Free energy of a mixed-spin Heisenberg cluster of seven sites

Quantum spins a of size 1 and b, c, d, e, f, g of size 1/2 have H = ΣJ S·S′ = a·b + a·c + a·e + a·f + a·g + b·c + d·g + e·f. With ħ and Boltzmann's constant 1, bound F = −T ln Z at T = 1/2.

Bounds are rounded outwards (lower ones down, upper ones up), and the gaps between them come from the printed numbers.

There are 3 × 2⁶ = 192 states. With X = S(S + 1) = 2 and 3/4, the means mₙ of Hⁿ over them are m₁ = 0, m₂ = ΣJ²XX′/3 = (5×(3/4)×2 + 3×(3/4)²)/3 = 49/16 and, with two triangles, abc and aef, m₃ = (2/3)ΣΠ(JX) − ΣJ³XX′/6 = (2/3)(2×9/8) − (147/16)/6 = −1/32. Exact integer traces give the next ones as 5361/256, −555/256, 752753/4096, −338807/8192.

Adding angular momenta, (a·b + a·c + b·c) ≥ −7/4, (a·e + a·f + e·f) ≥ −7/4 and g·(a + d) ≥ −5/4, so H ≥ −19/4. Parallel spins give the ceiling 13/4.

Z/192 is the mean over the spectrum of φ(x) = exp(−2x), whose derivatives alternate in sign. A Gauss, Radau or Lobatto rule replaces the spectrum by a few weighted nodes with the same first K moments. It fixes none, one or both of those two ends as nodes, and the others are the roots of an orthogonal polynomial. By Hermite's remainder it overestimates Z if it has a node at −19/4, and otherwise underestimates it.
K = 2: Radau gives (49/410) φ(−19/4) + (361/410) φ(49/76) ≈ 1597 + 0.2, so F ≥ −6.317.
   Radau gives (169/218) φ(−49/52) + (49/218) φ(13/4) ≈ 5.104 + 0.0003, so F ≤ −3.443.
K = 3: Lobatto gives 0.05319 φ(−19/4) + 0.7805 φ(−73/198) + 0.16628 φ(13/4) ≈ 710.6 + 1.6 + 0.0002, so F ≥ −5.913.
   Gauss, from the roots of 784x² + 8x − 2401, gives 0.49854 φ(−1.7551) + 0.5015 φ(1.745) ≈ 16.68 + 0.02, so F ≤ −4.036.
K = 4: Radau, from the roots of 122000x² − 111232x − 301107, gives 0.024336 φ(−19/4) + 0.5884 φ(−1.180) + 0.38722 φ(2.092) ≈ 325.1 + 6.2 + 0.006, so F ≥ −5.531.
   Radau, from the roots of 47248x² + 77440x − 72179, gives 0.316896 φ(−2.30249) + 0.5762 φ(0.6635) + 0.1069 φ(13/4) ≈ 31.684 + 0.153 + 0.0002, so F ≤ −4.359.
K = 5: Lobatto, from the roots of 5008112x² + 4054952x − 9182009, gives 0.011447 φ(−19/4) + 0.4058 φ(−1.818) + 0.4916 φ(1.008) + 0.09118 φ(13/4) ≈ 152.9 + 15.4 + 0.1 + 0.0001, so F ≥ −5.192.
   Gauss, from the roots of x³ + 0.160746x² − 6.83637x − 0.461036, gives 0.212745 φ(−2.66295) + 0.5523 φ(−0.06738) + 0.2350 φ(2.570) ≈ 43.74 + 0.63 + 0.001, so F ≤ −4.525.
K = 6: Radau, from the roots of x³ − 0.78658x² − 5.9727x + 1.8770, gives 0.005948 φ(−19/4) + 0.28956 φ(−2.2455) + 0.5133 φ(0.3067) + 0.1912 φ(2.725) ≈ 79.5 + 25.8 + 0.3 + 0.0008, so F ≥ −4.959.
   Radau, from the roots of x³ + 2.127066x² − 3.613550x − 3.464909, gives 0.1404263 φ(−2.953359) + 0.4565907 φ(−0.7461202) + 0.3304115 φ(1.572413) + 0.07257150 φ(13/4) ≈ 51.61 + 2.03 + 0.01 + 0.0001, so F ≤ −4.619.

Twenty traces took 0.02 s. Gaps are relative to −T ln 192 − F, which is 2.04 at the last row's midpoint, and some odd K are skipped.
K | F ≥ | F ≤ | gap
6 | −4.959 | −4.619 | 17%
7 | −4.774 | −4.649 | 6.1%
8 | −4.710 | −4.664 | 2.3%
9 | −4.684 | −4.669 | 0.74%
10 | −4.6758 | −4.6716 | 0.21%
12 | −4.67262 | −4.67234 | 0.014%
14 | −4.672396 | −4.672385 | 0.00054%
15 | −4.6723876 | −4.6723861 | 7.4×10⁻⁵%
For the lower bound at K = 6, the bond-by-bond floor −29/4 gives −5.930, and the floor −3.54 from a certified diagonalization gives −4.729.

The susceptibility has χT = tr M²e^(−H/T)/Z, with M = ΣSᶻ. The same rules bound that trace, on the spectrum weighted by M², and it is divided by the opposite bound on Z. The mean of M² over all states is ΣX/3 = 13/6, that of M²H is (2/9)ΣJXX′ = 49/24, and higher powers of H give 779/96, 5815/384, 93745/1536, 277223/2048. With K = 12:
T | F ≥ | F ≤ | χT ≥ | χT ≤
2 | −11.249 | −11.248 | 1.371 | 1.372
1 | −6.578 | −6.577 | 0.986 | 0.987
1/2 | −4.673 | −4.672 | 0.708 | 0.710
1/4 | −4.01 | −3.96 | 0.42 | 0.65
1/8 | −4.21 | −3.70 | 0.005 | no useful bound